Delsarte–Yudin and Cohn–Woo three-point bounds for 46 particles on the sphere S¹⁵ with the image-screened repulsion 1/r − 1/√(r² + 0.36)

N = 46 classical particles lie on the unit sphere in ℝ¹⁶, and r is the chord between two. The energy E sums 1/r − 1/√(r² + 0.36) over all 1035 pairs, and E₀ is its minimum.

Bounds are rounded outwards (lower ones down, upper ones up). The percentages that pairs and triples leave or close come from the printed bounds.

Write 1/r − 1/√(r² + 0.36) as f(t), with t = x·y = 1 − r²/2. The zonal polynomials of S¹⁵ are P₁ = t, P₂ = (16t² − 1)/15, P₃ = (6t³ − t)/5, P₄ = (120t⁴ − 36t² + 1)/85, … By the addition theorem, each structure factor S_k = 1 + (1/23) Σ_pairs P_k(t) is a sum of squares. For h = Σ c_k P_k,
E = 1058 c₀ − 23 h(1) + Σ_pairs (f − h) + 23 Σ_(k≥1) c_k S_k,
so E₀ ≥ 1058 c₀ − 23 h(1) if h ≤ f and c₁, c₂, … ≥ 0.

Where should h touch f? The uniform moments are ⟨t^j⟩ = 0, 1/16, 0, 1/96, … If S₁ to S_m vanished, a particle's 45 partners would have Σ t^j = 46⟨t^j⟩ − 1 = −1, 15/8, −1, −25/48, … up to j = m. Rule m, the Gauss or Radau quadrature for these sums, puts w partners at each root t of a polynomial. As f's derivatives are nonnegative, its Hermite interpolant there is an h ≤ f. Each has c_k ≥ 0, and proves E₀ ≥ 23 Σ w f. The last column is the rule's own 1 + Σ w P_(m+1)(t), which no real configuration can make negative. All entries are calculated from the unrounded t and w.
m | polynomial | t (w) | f(t) | lower bound | S_(m+1)
1 | 45t + 1 | −0.022 (45) | 0.05448 | 56.38 | −2.0
2 | (t + 1)(352t − 7) | −1 (1.86), 0.020 (43.14) | 0.02109, 0.05774 | 58.198 | −1.0
3 | 232t² + 120t − 7 | −0.570 (5.43), 0.053 (39.57) | 0.02981, 0.06054 | 58.824 | 1.5
At m = 4, the rule has a root outside (−1, 1). Rule 3 has S₅ = 1.2, S₆ = 0.83, S₇ = 0.99, S₈ = 1.0, S₉ = 1.0, and nothing negative up to k = 16, so by duality those degrees add nothing.

For an explicit h of degree 3, round the nodes to −0.55, −0.55, 0.05, 0.05 (doubled where h is tangent). Calculated unrounded and shown to 6 decimals, f's divided differences are
order 0: 0.030359, 0.030359, 0.060286, 0.060286
order 1: 0.027837, 0.049879, 0.087498
order 2: 0.036738, 0.062697
order 3: 0.043266
h = 0.030359 + 0.027837(t + 0.55) + 0.036738(t + 0.55)² + 0.043266(t + 0.55)²(t − 0.05)
= 0.056127 + 0.078957t + 0.082167t² + 0.043266t³
= 0.061263 + 0.086168 P₁ + 0.077031 P₂ + 0.036055 P₃.
Here f − h = (t + 0.55)²(t − 0.05)² f⁽⁴⁾(ξ)/24 ≥ 0, h(1) = 0.260517 and E₀ ≥ 58.82.

Could real particles follow rule 3? Call its shells A, B. The polynomials ℓ_a = Σ ℓ_ak P_k that are 1 on shell a and 0 on the others are 0.0849 − 1.6049 P₁, 0.9151 + 1.6049 P₁. Sums of their products would be uniform averages, so a pair in shell c, at t, would carry 46 Σ ℓ_ak ℓ_bk P_k(t)/n_k − ℓ_a(1)δ_bc − ℓ_b(1)δ_ac triangles with the other sides a and b, where n_k = 1, 16 counts harmonics. The table uses the unrounded t and ℓ.
ab on c | Gram determinant | count
AA on A | −0.346 | −0.85
AB on A | 0.381 | 5.277
BB on A | 0.666 | 34.296
AA on B | 0.381 | 0.724
AB on B | 0.666 | 4.703
BB on B | 0.992 | 33.87
The count is negative for AA on A. About one particle, each of its B partners would see others at azimuthal cosines −0.575 (×4.703), 0.05 (×33.87), so (from the unrounded values) their structure factors on S¹⁴ would start 0, 0, 0.14, 1.51, 1.16, 0.83.

For three distinct particles x, y, z let u = x·y, v = x·z, p = y·z − uv and q = (1 − u²)(1 − v²). The zonal polynomials of the azimuths about x become Q₀ = 1, Q₁ = p, Q₂ = (15p² − q)/14, Q₃ = (17p³ − 3pq)/14, Q₄ = (323p⁴ − 102p²q + 3q²)/224, Q₅ = (399p⁵ − 190p³q + 15pq²)/224, … Averaged over triples, M_k[i, j] = 44⟨u^i v^j Q_k⟩ + ⟨u^(i+j) (1 − u²)^k⟩ is positive semidefinite, by the same addition theorem, and the Gram determinant requires q ≥ p². A semidefinite program adds this up to total degree D, and interval arithmetic verifies its bound.
D | moments | nearest shells t (w) with w > 0.06, uncertified | lower bound | seconds
6 | 22 | −1 (0.1), −0.55 (5.3), 0.01 (16), 0.08 (23.6) | 58.853 | 0.2
8 | 40 | −0.67 (2.8), −0.3 (4.5), 0.06 (37.4), 0.47 (0.2) | 58.965 | 0.8
10 | 66 | −1 (0.2), −0.68 (2.6), −0.33 (2), −0.02 (24.6), 0.14 (15.6) | 59.0129 | 1.7
12 | 101 | …, −0.9 (0.2), −0.62 (3.4), −0.29 (0.7), −0.004 (31.4), 0.18 (9.2) | 59.0311 | 5.4
14 | 146 | −1 (0.1), −0.61 (3.9), 0 (33.4), 0.2 (7.7) | 59.0326 | 8.5
16 | 203 | −1 (0.1), −0.61 (3.9), 0 (33.4), 0.2 (7.7) | no gain | 10

The best of 1000 numerical descents has, numerically, 5 kinds of site (24 + 12 + 6 + 3 + 1), with t from −0.783 to 0.247. Its verified energy gives 59.0326 ≤ E₀ ≤ 59.0957. Random positions average 65.467, so the correlation energy (the amount that the upper bound saves) is 6.371. Pairs alone leave 4.3% of the correlation energy. Triples close 10.7% of that at D = 6, 51.9% at D = 8, 69.5% at D = 10, 76.2% at D = 12, 76.8% at D = 14 and 76.8% at D = 16, leaving 0.99%.

At D = 8 the gain over pairs (uncertified) falls to 43% without M₀, 22% without M₁ and 62% without M₂. It stays above 95% without any one of q ≥ p², M₃ and M₄. At D = 14, S₁ to S₅ are 0, 0.0054, 0.038, 1.7, 0.89 in the relaxed optimum (where 0 means under 10⁻⁴) and 4.6×10⁻⁷, 0.0023, 0.074, 1.7, 0.84 in the trial. On the trial, the certificate's slack comes from penalized triangles (69%), M₂ (12%), M₁ (9%), pairs off the contacts (6%) and smaller terms (4%). No pair's slack can exceed the gap, so interval bounds on it show that a ground state has every r ≥ 0.44.